Ising model on the trillium lattice, with J₁, J₂ and Y

The infinite trillium lattice has sites (2,1,−1), (0,0,0), (−1,2,1), (1,−1,2), repeated with periods (4,0,0), (0,4,0) and (0,0,4), with metric R² = x² + y² + z². Each site has a spin σ = ±1, and H = Σ J σᵢσⱼ + Σ Y σᵢσⱼσₖσₗ, counting each pair once, with couplings labelled by symmetry class. Y acts on every image of the tetrahedron (−2,1,−1), (0,0,0), (−1,2,1), (1,−1,2) (6 per site).

class | R² | example | pairs per site
1 | 6 | (2,1,−1) to (0,0,0) | 3
2 | 14 | (0,0,0) to (3,2,1) | 6

Bound the ground-state energy per site, E₀, for (J₁, J₂, Y) = (8, 1, 1), (−20, 9, 4), (−4, 2, −1) and (4, −2, −1).

With spatial averages C = ⟨σᵢσⱼ⟩ and U = ⟨σᵢσⱼσₖσₗ⟩, the energy per site is E = 3J₁C₁ + 6J₂C₂ + 6YU. An inequality that holds in every state of a small cluster can be averaged over all the cluster's symmetry images. That makes it a linear constraint on these moments in any configuration, periodic or not. Below, a, b, c, … are the values on a cluster's sites, in order, and brackets give the classes of their pairs. Each step adds a constraint that the last optimum violates, and minimizes E again. The steps were picked from a wider search, with the final certificate known.

For (8, 1, 1), E = 24C₁ + 6C₂ + 6U. Term by term, E ≥ −36 at the moments (C₁, C₂, U) = (−1, −1, −1).
On the equilateral triangle a (−2,1,−1), b (0,0,0), c (−1,2,1) [all pairs in class 1], ⟨(a+b+c)²⟩ = 3 + 6C₁ ≥ 1, as the sum is odd, so L₁ = 1 + 3C₁ ≥ 0. It was −2 at the last optimum; now linear programming gives E ≥ −20 at (−1/3, −1, −1).
On the equilateral triangle a (1,3,−2), b (0,0,0), c (3,2,1) [all pairs in class 2], (a+b+c)² ≥ 1 gives L₂ = 1 + 3C₂ ≥ 0. It was −2; now E ≥ −16 at (−1/3, −1/3, −1).
On the tetrahedron a (−2,1,−1), b (0,0,0), c (−1,2,1), d (1,−1,2), add these lines, whose means follow the arrows:
  ac + bd → 2C₁
  abcd → U
Over 2⁴ states the least sum is −1, so L₃ = 1 + 2C₁ + U ≥ 0. It was −2/3; now E ≥ −12 at (−1/3, −1/3, −1/3).
On a (1,3,−2), b (2,1,−1), c (0,0,0), d (4,0,0), e (3,2,1), f (1,3,2), add:
  2(ab + bd + be + de) + ef → 9C₁
  2ae + ac + bf → 4C₂
  af − cd → 0, in a further class 3, with R² = 16
  2abde + bdef → 3U
Over 2⁶ states the least sum is −4, so L₄ = 4 + 9C₁ + 4C₂ + 3U ≥ 0. It was −4/3; now E ≥ −10 at (−1/3, 0, −1/3).
The certificate is E + 10 = (5/2)L₁ + (3/2)L₃ + (3/2)L₄, in which no term is negative. From above, a search of periodic cells suggests σ = −1 only where y − z ≡ 0, 1, 5, 6, 10, 12 mod 16 (16-site cell). Per cell 32 of 48 and 48 of 96 pairs are antiparallel, which matches the optimum, so E₀ = −10.
Relative to the ordering energy (a uniformly random configuration’s energy minus this one’s), 10, the gap went 260%, 100%, 60%, 20%, 0, and dropping one constraint reopens it to 50% (L₁), 10% (L₃) or 20% (L₄). For general couplings the multipliers are (2J₁ − 3J₂ − 8Y)/2 on L₁, (12Y − 9J₂)/2 on L₃ and 3J₂/2 on L₄. Varying Y alone, the proof holds for 3/4 ≤ Y ≤ 13/8.

For (−20, 9, 4), E = −60C₁ + 54C₂ + 24U. With L₁ to L₄, E ≥ −102 at (1, −1/3, −1).
On (2,1,−1), (0,0,0), (−1,2,1) [ab, bc in class 1; ac in 2], (a−b+c)² ≥ 1 gives L₅ = 1 − 2C₁ + C₂ ≥ 0. It was −4/3; now E ≥ −62 at (1/3, −1/3, −1).
On the sites of L₃, add:
  −(ac + bd) → −2C₁
  abcd → U
Over 2⁴ states the least sum is −1, so L₆ = 1 − 2C₁ + U ≥ 0. It was −2/3; now E ≥ −46 at (1/3, −1/3, −1/3).
On the sites of L₄, add:
  −ef − 2(ab + bc + be) → −7C₁
  2(ac + ae + ce) + bf − cf → 6C₂
  cd − af → 0, in class 3
  abde → U
Over 2⁶ states the least sum is −4, so L₇ = 4 − 7C₁ + 6C₂ + U ≥ 0. It was −2/3; now E ≥ −222/5 at (1/5, −1/3, −3/5).
On a (1,−1,−2), b (1,3,−2), c (2,1,−1), d (0,0,0), e (4,0,0), f (−1,2,1), g (3,2,1), add:
  −(ac + cd + cg + df + eg) − 2bc → −7C₁
  2bg + ae + bd + cf + dg − bf → 5C₂
  ab − fg → 0, in class 3
  aceg + bceg → 2U
Over 2⁷ states the least sum is −4, so L₈ = 4 − 7C₁ + 5C₂ + 2U ≥ 0. It was −4/15; now E ≥ −130/3 at (1/9, −1/3, −7/9).
The certificate is E + 130/3 = (34/3)L₂ + 16L₆ + 4L₈. Take σ = −1 only at (2,1,−5), (3,2,−3), (1,3,−2), (5,3,−2), (2,1,−1), (6,1,−1), (−2,5,−1), (0,−4,0), (0,0,0), (−4,4,0), (0,4,0), (−1,−2,1), (−5,2,1), (−1,6,1), (1,−5,2), (1,−1,2), (1,7,2), (2,1,3), (0,0,4), (−1,2,5), (0,0,8), with periods (4,4,4), (8,0,−8), (0,8,−8) (48-site cell). Per cell 54 of 144 and 192 of 288 pairs are antiparallel, and the moments are (1/4, −1/3, −1/6), so −130/3 ≤ E₀ ≤ −37. The gap, 16·(1/3) + 4·(1/4) = 19/3, comes from L₆ = 1/3 and L₈ = 1/4. The search did not close it.
Relative to the ordering energy, 37, the gap went 176%, 68%, 24%, 20%, 17%, and dropping one constraint widens it to 21% (L₂), 21% (L₆) or 20% (L₈). The simpler choice of σ = −1 only at (1,−1,−6), (0,0,−4), (−1,2,−3), (1,−1,−2), (1,3,−2), (2,1,−1), (0,0,0), (−1,−2,1), (7,2,1), (1,−1,2), (2,1,3), (2,5,3), (4,0,4), (3,2,5), (2,1,7), (0,0,8), with periods (4,4,−4), (−4,4,4), (8,4,8) (32-site cell) has moments (1/4, −1/3, −1/12), so the certificate's nonzero terms are L₆ = 5/12 and L₈ = 5/12, and it lies 16·(5/12) + 4·(5/12) = 25/3 above the lower bound.

For (−4, 2, −1), E = −12C₁ + 12C₂ − 6U. With L₁ to L₈, E ≥ −14 at (1/3, −1/3, 1).
On the sites of L₃, add:
  −ab → −C₁
  cd → C₂
  −abcd → −U
Over 2⁴ states the least sum is −1, so L₉ = 1 − C₁ + C₂ − U ≥ 0. It was −2/3; now E ≥ −10 at (1/3, −1/3, 1/3).
The certificate is E + 10 = L₂ + 3L₅ + 6L₉. Take σ = −1 only where y + z ≡ 0, 1, 7 mod 8 (8-site cell). Per cell 8 of 24 and 32 of 48 pairs are antiparallel, which matches the optimum, so E₀ = −10.
Relative to the ordering energy, 10, the gap went 40%, 0, and dropping one constraint reopens it to 4.1% (L₂) or 40% (L₉). Dropping just L₅ costs nothing. As U = 1/3 + (1/6)L₂ + (1/2)L₅ − L₉, any configuration within ε of E₀ has 1/3 − (1/6)ε ≤ U ≤ 1/3 + (1/6)ε.

For (4, −2, −1), E = 12C₁ − 12C₂ − 6U. With L₁ to L₉, E ≥ −22 at (−1/3, 1, 1).
On (0,0,0), (3,2,1), (1,3,2) [bc in 1; ab, ac in 2], (b+c−a)² ≥ 1 gives L₁₀ = 1 + C₁ − 2C₂ ≥ 0. It was −4/3; now E ≥ −14 at (−1/3, 1/3, 1).
On the sites of L₃, add:
  ab → C₁
  −cd → −C₂
  −abcd → −U
Over 2⁴ states the least sum is −1, so L₁₁ = 1 + C₁ − C₂ − U ≥ 0. It was −2/3; now E ≥ −10 at (−1/3, 1/3, 1/3).
The certificate is E + 10 = L₁ + 3L₁₀ + 6L₁₁. Take σ = −1 only where 2x + y + z ≡ 0, 1, 3 mod 8 (8-site cell). Per cell 16 of 24 and 16 of 48 pairs are antiparallel, which matches the optimum, so E₀ = −10.
Relative to the ordering energy, 10, the gap went 120%, 40%, 0, and dropping one constraint reopens it to 8.0% (L₁), 40% (L₁₀) or 40% (L₁₁). For general couplings the multipliers are J₁ + J₂ + Y on L₁, 3Y − 3J₂ on L₁₀ and −6Y on L₁₁. Varying J₂ alone, the proof holds for −3 ≤ J₂ ≤ −1. Below −3 the structure is beaten by σ = +1 everywhere, with moments (1, 1, 1). Above −1 it is beaten by σ = −1 only where x ≡ 1 mod 2 (4-site cell), with moments (−1/3, −1/3, 1).

The searches whose results were kept took 2 s.